Two electrons on a 3-sphere, between two solvable couplings

Two electrons on the surface of a 3-sphere in ℝ⁴ have H = −½(∇₁² + ∇₂²) + V, with V = 10/r along the chord r, for unit radius. For a radius of 10 bohr the energy is E/100 hartree. E is the lowest level of symmetry ³D°, whose states are functions of r times (x₁y₂ − x₂y₁)(z₁ + z₂) + (x₁z₂ − x₂z₁)(y₁ + y₂).

Bounds are rounded outwards (lower ones down, upper ones up), and λ's fraction of the way between the solvable couplings is rounded down. Relative errors come from the printed numbers.

Write the state as f(r) times the free state with orbital momenta 1 and 2. On f, H = 11/2 + K + V, and means ⟨…⟩ have the weight r⁴(4 − r²)^(5/2) on [0, 2]. Here Krᵏ = ¼k(k + 10) rᵏ − k(k + 3) rᵏ⁻². With V = λ/r and ε = E − 11/2, f = Σcₖrᵏ needs k(k + 3)cₖ = λcₖ₋₁ + [¼(k − 2)(k + 8) − ε]cₖ₋₂, with c₀ = 1.

To end at degree 2 the series needs ε = 6, and then c₁ = (1/4)λ, c₂ = −3/5 + (1/40)λ² and c₃ = −(113/1440)λ + (1/720)λ³. The largest zero of c₃, λ² = 113/2, λ ≈ 7.516648, gives the nodeless ground state f ≈ 1 + 1.879r + 0.8125r².

To end at degree 3 the series needs ε = 39/4, and then c₁ = (1/4)λ, c₂ = −39/40 + (1/40)λ², c₃ = −(109/720)λ + (1/720)λ³ and c₄ = 117/896 − (353/40320)λ² + (1/20160)λ⁴. The largest zero of c₄, λ² = 353/4 + √(82489/16), λ ≈ 12.65118, gives likewise f ≈ 1 + 3.163r + 3.026r² + 0.8970r³.

ε(λ) is concave, being a minimum of linear functions, and λ = 10 lies at least 0.48365 of the way from 7.516648 to 12.65118, so ε ≥ 6 + 0.48365 × 15/4 ≥ 7.813. The two exact states, used as trial states, give the tangents 6 + 2.483352 × 0.750918 ≤ 7.865 and 39/4 − 2.65118 × 0.712671 ≤ 7.861, whose slopes are their means of 1/r.

At λ = 10 itself, take ε = 7.64, the best from a scan, and stop at degree 3, working with exact coefficients and rounding only for display:
f ≈ 1 + 2.5r + 1.736r² + 0.28528r³
(K + V − 7.64)f ≈ 0.005738r² + 0.6019r³.
Both are positive, so Barta gives ε ≥ 7.64.
With 9.11 and degree 2:
f ≈ 1 + 2.5r + 1.589r²
(K + V − 9.11)f ≈ −0.01000r − 4.942r².
Their signs differ everywhere, so the mean energy is lower and ε ≤ 9.11.

⟨Krᵏ⟩ = 0 and ⟨r⟩ = μ = (8192/2079)/π ≈ 1.254254 give ⟨r²⟩ = 5/3, ⟨r³⟩ = (24/13)μ, ⟨r⁴⟩ = 10/3, ⟨r⁵⟩ = (256/65)μ and ⟨r⁶⟩ = 15/2. So Barta's unrounded f has ⟨f²⟩ ≈ 65.198, mean 7.64 + 0.1985306 and variance 0.002791. The series ends at degree 4 with one change of sign at λ ≈ 8.943, where the second level is therefore at least 14, and it rises with λ, so Temple subtracts 0.002791/(14 − 7.8385306).

Against the estimate ε ≈ 7.83813558 from 14 powers:
method | ε | relative error
chord | ≥ 7.813 | 0.32%
series of degree 3 | ≥ 7.64 | 2.5%
Temple | ≥ 7.838077 | 0.00075%
better tangent | ≤ 7.861 | 0.29%
series of degree 2 | ≤ 9.11 | 16%
mean of Barta's f | ≤ 7.83854 | 0.0052%
Hence 13.338077 ≤ E ≤ 13.33854.